Critical couplings of the finite-range well √r (1 − r²), from Birman–Schwinger traces

In the continuum in three dimensions, H = −∇² − g v(r) (ħ = 1, mass ½), with v(r) = √r (1 − r²) for r < 1 and v = 0 beyond. Bound states with ℓ = 0 appear at couplings g₁ < g₂ < …. Bound the first two from the sums Tₙ = Σⱼ gⱼ⁻ⁿ, then repeat for ℓ = 1 and for ℓ = 2.

Bounds are rounded outwards (lower ones down, upper ones up). Percentages come from the printed numbers.

At zero energy the radial function is f, with f″ + 2f′/r = −g v f and f(0) = 1. It joins 1/r at r = 1 when the Jost function D(g) = f(1) + f′(1) vanishes. In f = Σ(−g)ⁿfₙ, with f₀ = 1, the step from v fₙ to fₙ₊₁ turns r^p into r^(p+2)/((p + 2)(p + 3)). With D = Σ(−g)ⁿdₙ, so that dₙ₊₁ = ∫₀¹ r v fₙ dr:

v f₀ = √r − r^(5/2)
f₁ = 4r^(5/2)/35 − 4r^(9/2)/99
d₁ = 2/5 − 2/9 = 8/45 ≈ 0.1777778
v f₁ = 4r³/35 − 536r⁵/3465 + 4r⁷/99
f₂ = 2r⁵/525 − 67r⁷/24255 + 2r⁹/4455
d₂ = 4/175 − 536/24255 + 4/891 = 5728/1091475 ≈ 0.005247944
d₃ ≈ 0.00006214863, d₄ ≈ 3.951613×10⁻⁷

Decimals are shown rounded, and later steps use unrounded values. D is the determinant Π(1 − g/gⱼ) of a positive kernel, so T₁ = d₁, T₂ = d₁T₁ − 2d₂, and so on by Newton's identities:

T₂ = 64/2025 − 11456/1091475 = 512/24255 ≈ 0.02110905
T₃ = 4096/1091475 − 45824/49116375 + 4001848/21463855875 = 4552/1514205 ≈ 0.003006198
T₄ ≈ 0.0005344352 − 0.0001107791 + 0.00001104865 − 1.580645×10⁻⁶ ≈ 0.0004331241

Positivity means Tₙ^(−1/n) < g₁ < Tₙ₋₁/Tₙ. By Bonferroni's inequalities, the first zero of D cut off at order n is a lower bound for odd n and an upper one for even n. A validated node count gives 6.932070 < g₁ < 6.932071, and brackets give each printed bound's relative error, from the middle of that interval.

n | Tₙ^(−1/n) | Tₙ₋₁/Tₙ | zero at order n
1 | 5.62 (19%) | none | 5.62 (19%)
2 | 6.882 (0.72%) | 8.43 (22%) | 7.13 (2.9%)
3 | 6.9288 (0.047%) | 7.022 (1.3%) | 6.9242 (0.11%)
4 | 6.93181 (0.0038%) | 6.9408 (0.13%) | 6.93229 (0.0032%)

Four traces also define a 2×2 Ritz problem, (T₁ − gT₂)(T₃ − gT₄) = (T₂ − gT₃)², or g² − 128.2233g + 841.2271 = 0. Its roots G₁ ≈ 6.93581 and G₂ ≈ 121.29 give g₁ ≤ 6.9359, 2.3 times closer than T₃/T₄, and g₂ ≤ 121.3. Taking G₂⁻⁴ ≈ 4.62×10⁻⁹ out of T₄ raises that trace's bound from 6.931814 to g₁ ≥ 6.931832, which removes 7.0% of its error. Taking G₁⁻² ≈ 0.0207877 out of T₂ gives g₂ ≥ 55.7, which is 12% below the node count's g₂ ≈ 63.138.

For ℓ = 1, the divisor is (p + 2)(p + 5) and D = f(1) + f′(1)/3:
v f₀ = √r − r^(5/2)
f₁ = 4r^(5/2)/55 − 4r^(9/2)/135
d₁ = 2/15 − 2/27 = 8/135 ≈ 0.05925926
v f₁ = 4r³/55 − 152r⁵/1485 + 4r⁷/135
f₂ = r⁵/550 − 76r⁷/51975 + r⁹/3645
d₂ = 4/825 − 152/31185 + 4/3645 = 1504/1403325 ≈ 0.001071740
d₃ ≈ 9.267413×10⁻⁶, d₄ ≈ 4.678931×10⁻⁸
T₂ = 64/18225 − 3008/1403325 = 128/93555 ≈ 0.001368179
T₃ = 1024/12629925 − 12032/189448875 + 2301724/82789158375 = 1084/23892975 ≈ 0.00004536898
T₄ ≈ 2.688532×10⁻⁶ − 1.466333×10⁻⁶ + 5.491800×10⁻⁷ − 1.871572×10⁻⁷ ≈ 1.584222×10⁻⁶
Then g² − 291.3915g + 7481.247 = 0, so 28.187 ≤ g₁ ≤ 28.46 and, from T₂, 86 ≤ g₂ ≤ 263.

For ℓ = 2, the divisor is (p + 2)(p + 7) and D = f(1) + f′(1)/5:
v f₀ = √r − r^(5/2)
f₁ = 4r^(5/2)/75 − 4r^(9/2)/171
d₁ = 2/25 − 2/45 = 8/225 ≈ 0.03555556
v f₁ = 4r³/75 − 328r⁵/4275 + 4r⁷/171
f₂ = 2r⁵/1875 − 82r⁷/89775 + 2r⁹/10773
d₂ = 4/1875 − 328/149625 + 4/7695 = 3104/6733125 ≈ 0.0004610044
d₃ ≈ 3.122391×10⁻⁶, d₄ ≈ 1.301193×10⁻⁸
T₂ = 64/50625 − 6208/6733125 = 256/748125 ≈ 0.0003421888
T₃ = 2048/168328125 − 24832/1514953125 + 6201392/662034515625 = 42032/8173265625 ≈ 5.142620×10⁻⁶
T₄ ≈ 1.82848714×10⁻⁷ − 1.57750532×10⁻⁷ + 1.11018350×10⁻⁷ − 5.2047716×10⁻⁸ ≈ 8.406882×10⁻⁸
Then g² − 529.7015g + 28332.32 = 0, so 58.73 ≤ g₁ ≤ 60.4 and, from T₂, 121 ≤ g₂ ≤ 470.

In these two cases node counts give g₁ ≈ 28.221 and 59.001, and g₂ ≈ 108.27 and 162.44, so g₂/g₁ goes from 9.11 to 3.84 and 2.75. Bargmann's 1/T₁ now falls short of g₁ by 40% and 52%, and T₂^(−1/2) by 4.2% and 8.4%. These intervals don't order the second ℓ = 0 level and the first ℓ = 2 level, which the node count puts at g ≈ 63.138 and 59.001.